Casimir bounds for Mn₁₀Cr₆ as a polyhedron of 2 triangles, 1 quadrilateral and 8 pentagons

Sites 1, 2, 5, 6, 7, 8, 10, 12, 14, 15 are Mn²⁺ (s = 5/2); sites 3, 4, 9, 11, 13, 16 are Cr³⁺ (s = 3/2). H = Σ J Sᵢ·Sⱼ over 25 bonds (model values, cm⁻¹):
J = 12 on the path 8–9–…–14, 1–16, 2–3, 2–9, 3–4, 3–14, 4–5, 4–8, 5–13, 6–11, 7–11, 10–16, 12–16, 15–16
J = 6 on 1–2, 1–15, 5–6, 6–7, 7–8, 14–15
Bound E₀, the lowest of its 2.5×10¹¹ energies, by splitting H into solvable pieces.

Bounds are rounded outwards (lower ones down, upper ones up). Gaps, the slack and its shares come from the printed numbers.

If H is a sum of pieces, E₀ is at least the sum of their lowest eigenvalues. S(A) sums the spins on the sites A, so S(A)² = Σ s(s+1) + 2Σ Sᵢ·Sⱼ. Two such spins of sizes a and b, coupled to c (written a ⊗ b → c), have S(A)·S(B) = [c(c+1) − a(a+1) − b(b+1)]/2. Images are under the 4 symmetries generated by (1 6)(2 5)(3 4)(7 15)(8 14)(9 13)(10 12)(11 16) and (1 7)(2 8)(3 4)(5 14)(6 15)(11 16).

Minimizing each bond, E₀ ≥ −6×6×(5/2)×(5/2 + 1) − 18×12×(3/2)×(5/2 + 1) − 12×(3/2)×(3/2 + 1) = −1494. That would need S₁₁·S(6,7,10,12) = −4×5.25 = −21, below its minimum −16.5.

A star is a site with some of its neighbours. A linear program shares the couplings among stars:
  9 S₁₁·S(6,7,10,12) ≥ −9×(3/2)×(10 + 1) = −148.5; likewise S₁₆·S(1,10,12,15)
  3 S₁·S(2,15,16) ≥ −3×(5/2)×(13/2 + 1) = −56.25; likewise S₆·S(5,7,11), S₇·S(6,8,11) and S₁₅·S(1,14,16)
  3 S₂·S(1,3,9) ≥ −3×(5/2)×(11/2 + 1) = −48.75; likewise S₅·S(4,6,13), S₈·S(4,7,9) and S₁₄·S(3,13,15)
  6 S₃·S(2,4,14) ≥ −6×(3/2)×(13/2 + 1) = −67.5; likewise S₄·S(3,5,8)
  9 S₉·S(2,8,10) ≥ −9×(3/2)×(15/2 + 1) = −114.75; likewise S₁₃·S(5,12,14)
  3 S₁₀·S(9,11,16) ≥ −3×(5/2)×(9/2 + 1) = −41.25; likewise S₁₂·S(11,13,16)
  3 S₃·S(2,14) ≥ −3×(3/2)×(5 + 1) = −27; likewise S₄·S(5,8)
Pairs in several pieces get their full J: 2×3 = 6 on 1–2, 1–15; 9 + 3 = 12 on 1–16, 2–9, 9–10, 10–11; 6 + 2×3 = 12 on 2–3; 2×6 = 12 on 3–4 (and pairs equivalent by symmetry). So E₀ ≥ −2×148.5 − 4×56.25 − 4×48.75 − 2×67.5 − 2×114.75 − 2×41.25 − 2×27 = −1218. No weights do better: ⟨Sᵢ·Sⱼ⟩ = −8 on 1–2; −6.75 on 1–15; −4 on 1–16; −4.5 on 2–3; −3.75 on 2–9; −2.25 on 3–4; −5.25 on 9–10; −4.25 on 10–11 (and images) obeys all such inequalities at this energy. But it makes S(1,15,16)² = 21.25 + 2×(−6.75 − 2×4) = −8.25, below its minimum 0.75.

Adding triangles:
  6 S₁₁·S(6,7,10,12) ≥ −6×(3/2)×(10 + 1) = −99; likewise S₁₆·S(1,10,12,15)
  6 S₂·S(1,3,9) ≥ −6×(5/2)×(11/2 + 1) = −97.5; likewise S₅·S(4,6,13), S₈·S(4,7,9) and S₁₄·S(3,13,15)
  6 S₃·S(2,4,14) ≥ −6×(3/2)×(13/2 + 1) = −67.5; likewise S₄·S(3,5,8)
  6 S₉·S(2,8,10) ≥ −6×(3/2)×(15/2 + 1) = −76.5; likewise S₁₃·S(5,12,14)
  6 S₁₀·S(9,11,16) ≥ −6×(5/2)×(9/2 + 1) = −82.5; likewise S₁₂·S(11,13,16)
  3 S(1,15,16)² ≥ 3×(1/2)×(3/2) = 2.25; likewise S(6,7,11)²
Pairs in several pieces get their full J: 2×6 = 12 on 1–16, 2–3, 2–9, 3–4, 9–10, 10–11 (and pairs equivalent by symmetry). Subtract the squares' s(s+1) terms, 6×3.75 + 12×8.75 = 127.5. So E₀ ≥ −2×99 − 4×97.5 − 2×67.5 − 2×76.5 − 2×82.5 + 2×2.25 − 127.5 = −1164. Bicliques such as S(10,12)·S(11,16) gain nothing.

Any state's mean energy bounds E₀ from above. A collinear state with 2, 5, 6, 8, 10, 12, 14, 15 down frustrates 1–16, 3–4, 5–6, 7–11, 14–15 and gives −16×45 − 4×37.5 + 27 + 2×37.5 + 2×45 = −678. In a coupled state Sᵢ acts as gᵢS(A) (projection theorem), with g = 1 at first. Joining A to B adds the energy K times the product S(A)·S(B), where K = Σ J gᵢgⱼ over the bonds between them:
  Align S(2,14) to 5: g = 1/2.
  Align S(5,8) to 5: g = 1/2.
  Align S(9,13) to 3: g = 1/2.
  Align S(10,12) to 5: g = 1/2.
  Align S(11,16) to 3: g = 1/2.
  S₆ with S₇, 5/2 ⊗ 5/2 → 1: product (2 − 8.75 − 8.75)/2 = −7.75, K = 6, energy −46.5; g scales by 1/2 and 1/2.
  S(6,7) with S(10,12), 1 ⊗ 5 → 6: product (42 − 2 − 30)/2 = 5, K = 0, energy 0; g scales by (2 + 5)/42 = 1/6 and 5/6.
  S₁ with S₁₅, 5/2 ⊗ 5/2 → 0: product (0 − 8.75 − 8.75)/2 = −8.75, K = 6, energy −52.5.
  S(2,14) with S₃, 5 ⊗ 3/2 → 7/2: product (15.75 − 30 − 3.75)/2 = −9, K = 2×12×(1/2) = 12, energy −108; g scales by (30 − 9)/15.75 = 4/3 and −1/3.
  S(6,7,10,12) with S(11,16), 6 ⊗ 3 → 3: product (12 − 42 − 12)/2 = −21, K = 2×12×(1/12)×(1/2) + 4×12×(5/12)×(1/2) = 11, energy −231; g scales by (42 − 21)/12 = 7/4 and −3/4.
  S(2,3,14) with S(6,7,10,11,12,16), 7/2 ⊗ 3 → 13/2: product (48.75 − 15.75 − 12)/2 = 10.5, K = 0, energy 0; g scales by (15.75 + 10.5)/48.75 = 7/13 and 6/13.
  S₄ with S(5,8), 3/2 ⊗ 5 → 7/2: product (15.75 − 3.75 − 30)/2 = −9, K = 2×12×(1/2) = 12, energy −108; g scales by (3.75 − 9)/15.75 = −1/3 and 4/3.
  S(2,3,6,7,10,11,12,14,16) with S(4,5,8), 13/2 ⊗ 7/2 → 10: product (110 − 48.75 − 15.75)/2 = 22.75, K = 12×(−1/3)×(−7/39) + 2×6×(7/104)×(2/3) = 49/39, energy 343/12; g scales by (48.75 + 22.75)/110 = 13/20 and 7/20.
  S(2…8,10,11,12,14,16) with S(9,13), 10 ⊗ 3 → 7: product (56 − 110 − 12)/2 = −33, K = 4×12×(7/30)×(1/2) + 2×12×(7/32)×(1/2) = 8.225, energy −271.425.
So E₀ ≤ −46.5 − 52.5 − 2×108 − 231 + 343/12 − 271.425 < −788.84, with S = 7 carried by S(2…14,16).

method | certified E₀ | relative gap to −866.49
25 bonds | ≥ −1494.00 | 72%
+ 78 stars | ≥ −1218.00 | 41%
+ 2 triangles | ≥ −1164.00 | 34%
+ 1 biclique | ≥ −1164.00 | 34%
+ mixtures of S(A)², S(B)², S(A)·S(B) on pairs, ≤ 6 connected sites, stars or bicliques (0.6 s) | ≥ −963.50 | 11%
SDP, ⟨O†O⟩ ≥ 0 for O linear in the spins (38 moments, <0.1 s) | ≥ −1129.38 | 30%
SDP, O quadratic (1942 moments, 5 s) | ≥ −900.61 | 3.9%
collinear | ≤ −678.00 | 22%
coupled | ≤ −788.84 | 9.0%
matrix-product state (80 multiplets kept, S = 5, 14 s) | ≤ −866.49 | 0

Uncertified ⟨Sᵢ·Sⱼ⟩, averaged over images, in the matrix-product state (coupled state in brackets): −5.03 (0.51) on 1–2, −5.20 (−8.25) on 1–15, −1.36 (−0.44) on 1–16, −3.53 (−4.50) on 2–3, −3.46 (−3.85) on 2–9, −0.54 (1.36) on 3–4, −3.58 (−3.61) on 9–10, −3.96 (−4.38) on 10–11. The last split's slack, −866.49 + 1164 = 297.51, divides among its pieces by how far their means in that state (from unrounded correlations) exceed their minima:
piece | mean | minimum | share with images
6 S₂·S(1,3,9) | −72 | −97.5 | 34%
6 S₁₁·S(6,7,10,12) | −64 | −99 | 24%
6 S₃·S(2,4,14) | −45.6 | −67.5 | 15%
3 S(1,15,16)² | 16 | 2.25 | 9%
6 S₉·S(2,8,10) | −63 | −76.5 | 9%
6 S₁₀·S(9,11,16) | −69 | −82.5 | 9%